Two qubits with antisymmetric exchange, and two modes with bond and transverse coupling

With Pauli matrices X, Y, Z and untruncated oscillators a and b, in units of a's quantum,
H = 0.5(Z₁ + Z₂) + 0.25(X₁Z₂ − Z₁X₂) + a†a + b†b + 0.2(X₁Z₂ − Z₁X₂)(a + a†) + 0.4(X₁ + X₂)(b + b†).
Bound the ground energy E from below, by sums of squares and by constraints on the ground state's moments.

Bounds are rounded outwards (lower ones down, upper ones up). Gaps and percentages come from the printed numbers, unless stated otherwise.

H is real. A Ritz state with up to 8 quanta gives E ≤ −1.37045339, which is S ≈ 0.252 below the uncoupled level at −1.118. Dropping the squares A†A with A = 0.2(X₁Z₂ − Z₁X₂) + a and A†A with A = 0.4(X₁ + X₂) + b leaves −0.4 + 0.5(Z₁ + Z₂) − 0.32X₁X₂ + 0.25(X₁Z₂ − Z₁X₂) + 0.08Y₁Y₂, so E ≥ −1.5991, a gap of 0.91 S.

Any other squares A†A may be dropped too, if what remains acts on the qubits alone. Letting A combine a, a†, b, b† and qubit operators of the same symmetry gives −1.3859, closing 93% of that gap. Further terms in A, the best pair first, with the runners-up in brackets:
Z₁Z₂b and Z₁Z₂b†: −1.3795, 96% closed (in their place, the pair with X₁X₂b would reach about −1.3800 and that with Y₁Y₂b −1.3808).
iX₁Y₂a and iX₁Y₂a†: −1.3752, 98% closed (in their place, the pair with iY₁X₂a would reach about −1.3752 and that with iY₁Z₂a −1.3764).
X₁X₂b and X₁X₂b†: −1.3726, 99% closed (in their place, the pair with Y₁Y₂b would reach about −1.3726 and that with iZ₁Y₂a −1.3734).
Z₁a and Z₁a†: −1.37110, 99.7% closed (in their place, the pair with Y₁Y₂b would reach about −1.37175 and that with iY₁X₂a −1.37180).

Pruned and rounded, such a certificate is H = R + Σ Qᵢⱼvᵢ†vⱼ, with Q positive semidefinite and given by its lower triangle:
v = (iY₁, iY₂, X₁Z₂, iY₁Z₂, Z₁X₂, iZ₁Y₂, a, b, b†, Z₁Z₂b, Z₁Z₂b†),
Q = [0.033; 0.031, 0.033; −0.056, −0.056, 0.231; 0.054, 0.054, −0.196, 0.242; −0.056, −0.056, 0.149, −0.196, 0.231; 0.054, 0.054, −0.196, 0.24, −0.196, 0.242; 0, 0, 0.2, 0, −0.2, 0, 1; 0.062, 0.062, −0.039, 0.021, −0.039, 0.021, 0, 0.191; −0.006, −0.006, −0.023, 0.021, −0.023, 0.021, 0, −0.038, 0.016; 0.042, 0.042, −0.158, 0.315, −0.158, 0.315, 0, −0.018, 0.002, 0.742; 0.02, 0.02, −0.09, 0.085, −0.09, 0.085, 0, −0.002, 0.018, 0.038, 0.051].
Expanding reproduces H's terms with oscillators, for example:
X₁b: 0.315 + 0.085 = 0.4
X₂b: 0.315 + 0.085 = 0.4
X₁Z₂a: 0.2
Z₁X₂a: −0.2
a†a: 1
b†b: 0.191 + 0.016 + 0.742 + 0.051 = 1
iY₁b: −0.062 − 0.006 + 0.158 − 0.09 = 0
iY₂b: −0.062 − 0.006 + 0.158 − 0.09 = 0
X₁Z₂b: 0.042 + 0.02 − 0.039 − 0.023 = 0
iY₁Z₂b: −0.021 + 0.021 = 0
What remains is R = −1.079 − 0.256X₁X₂ + 0.25(X₁Z₂ − Z₁X₂) − 0.36Y₁Y₂ − 0.26Z₁Z₂, whose lowest eigenvalue gives E ≥ −1.443. This short version closes 68% of the first gap.

Allowing every A that is linear in the oscillators is the same as minimizing ⟨H⟩ over moments of degree 2 with all ⟨A†A⟩ ≥ 0, and gives −1.370508. An eigenstate also has ⟨[H, O]⟩ = 0, which that optimum violates. Of the most violated cases, these four gain most, with shares from unrounded bounds:
[H, X₂b] = −0.4 − 0.4X₁X₂ − X₂b + iY₂b + 0.5iX₁Y₂b + 0.4i(X₁Y₂ab + X₁Y₂a†b) has the mean 3.8e-4. Imposed alone, it closes under 1% of what is left.
[H, X₁b] = −0.4 − 0.4X₁X₂ − X₁b + iY₁b − 0.5iY₁X₂b − 0.4i(Y₁X₂ab + Y₁X₂a†b) has the mean 3.8e-4. Imposed alone, it closes under 1% of what is left.
[H, iZ₁Y₂b] = 0.4(Y₁Y₂ − Z₁Z₂) + 0.5Z₂b + Z₁X₂b − iZ₁Y₂b + 0.4(Z₂ab + Z₂a†b) + 0.8(Y₁Y₂b² + Y₁Y₂b†b − Z₁Z₂b² − Z₁Z₂b†b) has the mean 3.9e-4. Imposed alone, it closes under 1% of what is left.
[H, iY₁Z₂b] = 0.4(Y₁Y₂ − Z₁Z₂) − 0.5Z₁b + X₁Z₂b − iY₁Z₂b − 0.4(Z₁ab + Z₁a†b) + 0.8(Y₁Y₂b² + Y₁Y₂b†b − Z₁Z₂b² − Z₁Z₂b†b) has the mean 3.9e-4. Imposed alone, it closes under 1% of what is left.
A ground state has ⟨O†[H, O]⟩ ≥ 0 as well, since O cannot lower its energy. The cases that limit the fourth moments are
O = a²: ⟨0.4(X₁Z₂a†²a − Z₁X₂a†²a) + 2a†²a²⟩ ≤ 0.
O = ab: ⟨0.4(X₁a†b†a + X₂a†b†a) + 0.2(X₁Z₂a†b†b − Z₁X₂a†b†b) + 2a†b†ab⟩ ≤ 0.
O = b²: ⟨0.8(X₁b†²b + X₂b†²b) + 2b†²b²⟩ ≤ 0.

In the table O runs over the products whose commutator fits the degree, and ⟨Oᵢ†[H, Oⱼ]⟩ is a positive matrix.
constraints | moments | lower bound | gap/S | time
degree 2: squares | 125 | −1.370508 | 2.2e-4 | 30 ms
and [H, O] | 125 | −1.370493 | 1.6e-4 | 30 ms
and O†[H, O] | 125 | −1.370493 | 1.6e-4 | 50 ms
degree 4: squares alone | 571 | −1.370508 | 2.2e-4 | 0.6 s
and O†[H, O] for O = a², ab, b² | 571 | −1.3704580 | 1.8e-5 | 0.6 s
and [H, O] | 571 | −1.3704557 | 9.2e-6 | 0.9 s
and O†[H, O] | 571 | −1.37045341 | 7.9e-8 | 2 s
Squares of degree 4 alone gain nothing, as their quartic terms cannot cancel. The solver's residuals are bounded with the ground state's ‖aᵏψ‖ ≤ 0.4ᵏ and ‖bᵏψ‖ ≤ 0.8ᵏ, which follow from taking those powers for O. Maximizing ⟨H⟩ under the last row's constraints gives E ≤ −1.3704533 with no trial state.

With ⟨H⟩ held below the Ritz bound, the sixth row encloses these moments of the equal mixture of ground states:
moment | first row's optimum (uncertified) | proved
⟨Z₁⟩ | −0.743 | [−0.7430, −0.7429]
⟨Z₂⟩ | −0.743 | [−0.7430, −0.7429]
⟨X₁Z₂⟩ | −0.454 | [−0.4538, −0.4537]
⟨Z₁X₂⟩ | 0.454 | [0.4537, 0.4538]
⟨X₁b⟩ | −0.293 | [−0.2932, −0.2931]
⟨X₂b⟩ | −0.293 | [−0.2932, −0.2931]
⟨X₁Z₂a⟩ | −0.157 | [−0.1574, −0.1573]
⟨Z₁X₂a⟩ | 0.157 | [0.1573, 0.1574]
⟨a²⟩ | 0.063 | [0.0629, 0.0630]